Five particles on a line with contact forces, of masses 1, 1, 1, 2 and 6

In the 1D continuum (ħ = 1), five particles with masses 1, 1, 1, 2 and 6 have
H = p₁²/2 + p₂²/2 + p₃²/2 + p₄²/4 + p₅²/12 − δ(x₁₂) − δ(x₁₃) − 6δ(x₁₄) − δ(x₂₃) − 6δ(x₂₄) − 6δ(x₃₄) − 6δ(x₄₅).
E is the bottom of the spectrum at zero total momentum, with no exchange symmetry imposed. Here xᵢⱼ = xᵢ − xⱼ.

Final and intermediate bounds are rounded outwards (lower ones down, upper ones up). Percentage gaps come from the printed bounds.

1. Pairs. If the momentum k is conjugate to a separation x, the lowest level of ak² − gδ(x) is −g²/(4a). A sum of such terms is at least the sum of their minima, and repulsions can be dropped. If each particle splits its kinetic energy equally among its attractive pairs, they get a = 1/3, 1/3, 11/48, 1/3, 11/48, 11/48, 7/48, and E ≥ −(3/(1/3) + 3·36/(11/48) + 36/(7/48))/4 = −55989/308 ≥ −181.79.

2. Local energy. The kinks of ψ = exp(−(1/2)(|x₁₂| + |x₁₃| + 8|x₁₄| + |x₂₃| + 8|x₂₄| + 8|x₃₄| + 18|x₄₅|)) cancel every δ. With the particles in a given order, ψ decays along each gap at a rate that sums the coefficients across it. Let Q = Σ (change of rate at a particle)²/(its mass). With rates in units of 1/2, Hψ/ψ = −(1/8)Q. Up to symmetry the orders are
12345: rates 10, 18, 24, 18; Q = 10² + 8² + 6² + 6²/2 + 18²/6 = 272
12354: rates 10, 18, 24, 42; Q = 10² + 8² + 6² + 18²/6 + 42²/2 = 1136
12435: rates 10, 18, 28, 18; Q = 10² + 8² + 10²/2 + 10² + 18²/6 = 368
12453: rates 10, 18, 28, 10; Q = 10² + 8² + 10²/2 + 18²/6 + 10² = 368
12534: rates 10, 18, 36, 42; Q = 10² + 8² + 18²/6 + 6² + 42²/2 = 1136
12543: rates 10, 18, 36, 10; Q = 10² + 8² + 18²/6 + 26²/2 + 10² = 656
14235: rates 10, 36, 28, 18; Q = 10² + 26²/2 + 8² + 10² + 18²/6 = 656
14253: rates 10, 36, 28, 10; Q = 10² + 26²/2 + 8² + 18²/6 + 10² = 656
15234: rates 10, 28, 36, 42; Q = 10² + 18²/6 + 8² + 6² + 42²/2 = 1136
41235: rates 42, 36, 28, 18; Q = 42²/2 + 6² + 8² + 10² + 18²/6 = 1136
By Barta's inequality a worst order, 12354, gives E ≥ −(1/8)·1136 = −142.

3. The same ψ as a trial state. An order's weight is its relative multiplicity (1 unless marked) over the product of its rates:
Σ weights = 1/77760 + 1/181440 + 1/90720 + 1/50400 + 1/272160 + 1/64800 + 1/181440 + 1/100800 + 1/423360 + 1/762048 = 17/194400 ≤ 0.000087449,
Σ weights·Q = 272/77760 + 1136/181440 + 368/90720 + 368/50400 + 1136/272160 + 656/64800 + 656/181440 + 656/100800 + 1136/423360 + 1136/762048 = 302/6075 ≥ 0.049711,
so E ≤ −(1/8)·0.049711/0.000087449 ≤ −71.05.

Result: −142 ≤ E ≤ −71.05. Relative to the trial state's total binding, 71.05, the gaps are 156% (equal shares) and 99.9% (local energy). Orders equivalent to 12354 hold 6.3% of ψ², and those equivalent to 12453, with the largest weight, hold 22.7%.

The same argument bounds each pair of fragments. Their largest Q add up to one of these values, each shown for one split:
2345 and 1: 9² + 7² + 18²/6 + 34²/2 = 762
1235 and 4: 2² + 2² = 8
1234 and 5: 10² + 8² + 6² + 24²/2 = 488
345 and 12: 8² + 18²/6 + 26²/2 + 1² + 1² = 458
235 and 14: 1² + 1² + 8² + 8²/2 = 98
234 and 15: 9² + 7² + 16²/2 = 258
123 and 45: 2² + 2² + 18²/2 + 18²/6 = 224
So the break-up threshold is at least −(1/8)·762 = −95.25, which is too low for −71.05 to prove binding.